Tsirelson's bound for a Bell operator with 4 + 4 observables

Hermitian operators Aᵢ on one system and Bⱼ on another all square to 1. Let E₀ be the least mean of H over all such operators and all states. Does the bound for numbers ±1 still hold?
  (a) H = A₁(2B₁ + B₂) + A₂(2B₁ + B₂ + B₃ − 2B₄) + A₃(2B₁ + B₃ + 2B₄) + A₄(B₂ + 2B₃ + B₄)
  (b) H = A₁(B₁ + B₂) + A₂(B₁ − B₂ + B₃ − B₄) + A₃(B₁ − B₃ + B₄) + A₄(B₂ + B₃ − B₄)
  (c) H = A₁(B₁ + B₂) + A₂(2B₁ + 2B₂ − B₃ − 2B₄) + A₃(2B₁ − B₃ + 2B₄) + A₄(B₂ + 2B₃ − B₄)
  (d) H = A₁(B₁ + B₂) + A₂(B₁ − 2B₂ − B₃ + B₄) + A₃(B₁ + B₃ + 2B₄) + A₄(2B₂ + 2B₃ + 2B₄)

Bounds are rounded outwards (lower ones down, upper ones up). Percentages come from the rounded numbers as printed.

(a) Write H = Σ AᵢCᵢ. With numbers ±1, the best A's give −Σ|Cᵢ|, and B₁ = 1 loses nothing. The signs of the B's give Σ|Cᵢ| = 14 for ++++, 12 for +++−, 6 for ++−+, 10 for ++−−, 8 for +−++, 6 for +−+−, 8 for +−−+, 8 for +−−−. So classically H ≥ −14.

For operators, with braces for anticommutators,
  C₁² = 5 + 2{B₁, B₂}
  C₂² = 10 + 2{B₁, B₂} + 2{B₁, B₃} − 4{B₁, B₄} + {B₂, B₃} − 2{B₂, B₄} − 2{B₃, B₄}
  C₃² = 9 + 2{B₁, B₃} + 4{B₁, B₄} + 2{B₃, B₄}
  C₄² = 6 + 2{B₂, B₃} + {B₂, B₄} + 2{B₃, B₄}
Weights are chosen roughly in proportion to 1/√⟨Cᵢ²⟩ at a numerical minimum of ⟨H⟩. The anticommutators cancel or fit into squares: W = 6C₁² + 5C₂² + 4C₃² + 5C₄² = 146 + 22{B₁, B₂} + 18{B₁, B₃} − 4{B₁, B₄} + 15{B₂, B₃} − 5{B₂, B₄} + 8{B₃, B₄} = 260 − [(1/3)(4B₁ + 5B₂ − 8B₃ + 3B₄)² + (1/78)(−22B₁ − 5B₂ + 26B₃)² + (1/4979)(383B₁ − 391B₂)² + (491/766)B₂²] ≤ 260. As ⟨AᵢCᵢ⟩² ≤ ⟨Cᵢ²⟩, Cauchy–Schwarz gives ⟨H⟩² ≤ (1/6 + 1/5 + 1/4 + 1/5)·260 = 637/3, and E₀ ≥ −7√39/3 ≥ −14.5717.

In a singlet, spin components along unit vectors a and b have the mean product −a·b, so an Aᵢ along Cᵢ gives minus its length. With Pauli matrices Z and X, take B₁ = Z, B₂ = Z, B₃ = Z, B₄ = (1/2)Z + (√3/2)X. Then
  C₁ = 3Z, of length 3
  C₂ = 3Z − √3 X, of length 2√3
  C₃ = 4Z + √3 X, of length √19
  C₄ = (7/2)Z + (√3/2)X, of length √13
and ⟨H⟩ = −3 − 2√3 − √13 − √19 ≤ −14.4285, which breaks the classical bound.

Hence −14.5717 ≤ E₀ ≤ −14.4285, a gap of 33% of the trial state's violation of the classical bound (14.4285 − 14 = 0.4285).

(b) The signs of the B's give Σ|Cᵢ| = 4 for ++++, 8 for +++−, 8 for ++−+, 4 for ++−−, 4 for +−++, 6 for +−+−, 6 for +−−+, 4 for +−−−. So classically H ≥ −8.

For operators,
  C₁² = 2 + {B₁, B₂}
  C₂² = 4 − {B₁, B₂} + {B₁, B₃} − {B₁, B₄} − {B₂, B₃} + {B₂, B₄} − {B₃, B₄}
  C₃² = 3 − {B₁, B₃} + {B₁, B₄} − {B₃, B₄}
  C₄² = 3 + {B₂, B₃} − {B₂, B₄} − {B₃, B₄}
Then W = C₁² + C₂² + C₃² + C₄² = 12 − 3{B₃, B₄} = 18 − [3(B₃ + B₄)²] ≤ 18. So ⟨H⟩² ≤ (1 + 1 + 1 + 1)·18 = 72, and E₀ ≥ −6√2 ≥ −8.4853.

Take B₁ = Z, B₂ = Z, B₃ = X, B₄ = −X. Then
  C₁ = 2Z, of length 2
  C₂ = 2X, of length 2
  C₃ = Z − 2X, of length √5
  C₄ = Z + 2X, of length √5
and ⟨H⟩ = −4 − 2√5 ≤ −8.4721, which breaks the classical bound.

Hence −8.4853 ≤ E₀ ≤ −8.4721, a gap of 2.8% of the trial state's violation of the classical bound (8.4721 − 8 = 0.4721).

(c) The signs of the B's give Σ|Cᵢ| = 8 for ++++, 12 for +++−, 12 for ++−+, 10 for ++−−, 6 for +−++, 4 for +−+−, 10 for +−−+, 6 for +−−−. So classically H ≥ −12.

For operators,
  C₁² = 2 + {B₁, B₂}
  C₂² = 13 + 4{B₁, B₂} − 2{B₁, B₃} − 4{B₁, B₄} − 2{B₂, B₃} − 4{B₂, B₄} + 2{B₃, B₄}
  C₃² = 9 − 2{B₁, B₃} + 4{B₁, B₄} − 2{B₃, B₄}
  C₄² = 6 + 2{B₂, B₃} − {B₂, B₄} − 2{B₃, B₄}
Then W = 6C₁² + 2C₂² + 3C₃² + 3C₄² = 83 + 14{B₁, B₂} − 10{B₁, B₃} + 4{B₁, B₄} + 2{B₂, B₃} − 11{B₂, B₄} − 8{B₃, B₄} = 145 − [(2/9)(9B₁ − 7B₂ + 5B₃ − 2B₄)² + (1/414)(46B₂ + 52B₃ + 71B₄)² + (3/161)(7B₃ + 10B₄)² + (1/14)B₄²] ≤ 145. So ⟨H⟩² ≤ (1/6 + 1/2 + 1/3 + 1/3)·145 = 580/3, and E₀ ≥ −13.9045.

Take B₁ = Z, B₂ = (3/5)Z + (4/5)X, B₃ = −(3/5)Z + (4/5)X, B₄ = −X. Then
  C₁ = (8/5)Z + (4/5)X, of length 4√5/5
  C₂ = (19/5)Z + (14/5)X, of length √557/5
  C₃ = (13/5)Z − (14/5)X, of length √365/5
  C₄ = −(3/5)Z + (17/5)X, of length √298/5
and ⟨H⟩ ≤ −13.7825, which breaks the classical bound.

Hence −13.9045 ≤ E₀ ≤ −13.7825, a gap of 6.8% of the trial state's violation of the classical bound (13.7825 − 12 = 1.7825).

(d) The signs of the B's give Σ|Cᵢ| = 13 for ++++, 7 for +++−, 7 for ++−+, 7 for ++−−, 9 for +−++, 3 for +−+−, 9 for +−−+, 11 for +−−−. So classically H ≥ −13.

For operators,
  C₁² = 2 + {B₁, B₂}
  C₂² = 7 − 2{B₁, B₂} − {B₁, B₃} + {B₁, B₄} + 2{B₂, B₃} − 2{B₂, B₄} − {B₃, B₄}
  C₃² = 6 + {B₁, B₃} + 2{B₁, B₄} + 2{B₃, B₄}
  C₄² = 12 + 4{B₂, B₃} + 4{B₂, B₄} + 4{B₃, B₄}
Then W = 6C₁² + 4C₂² + 3C₃² + 2C₄² = 82 − 2{B₁, B₂} − {B₁, B₃} + 10{B₁, B₄} + 16{B₂, B₃} + 10{B₃, B₄} = 148 − [5(−B₁ − B₃ + 2B₄)² + 2(B₁ + B₂ − 2B₃)² + 12(B₂ − B₃)²] ≤ 148. So ⟨H⟩² ≤ (1/6 + 1/4 + 1/3 + 1/2)·148 = 185, and E₀ ≥ −√185 ≥ −13.6015.

Take B₁ = Z, B₂ = (5/13)Z + (12/13)X, B₃ = (3/5)Z + (4/5)X, B₄ = (12/13)Z + (5/13)X. Then
  C₁ = (18/13)Z + (12/13)X, of length 6√13/13
  C₂ = (36/65)Z − (147/65)X, of length 3√2545/65
  C₃ = (224/65)Z + (102/65)X, of length 2√15145/65
  C₄ = (248/65)Z + (274/65)X, of length 2√34145/65
and ⟨H⟩ ≤ −13.4647, which breaks the classical bound.

Hence −13.6015 ≤ E₀ ≤ −13.4647, a gap of 29% of the trial state's violation of the classical bound (13.4647 − 13 = 0.4647).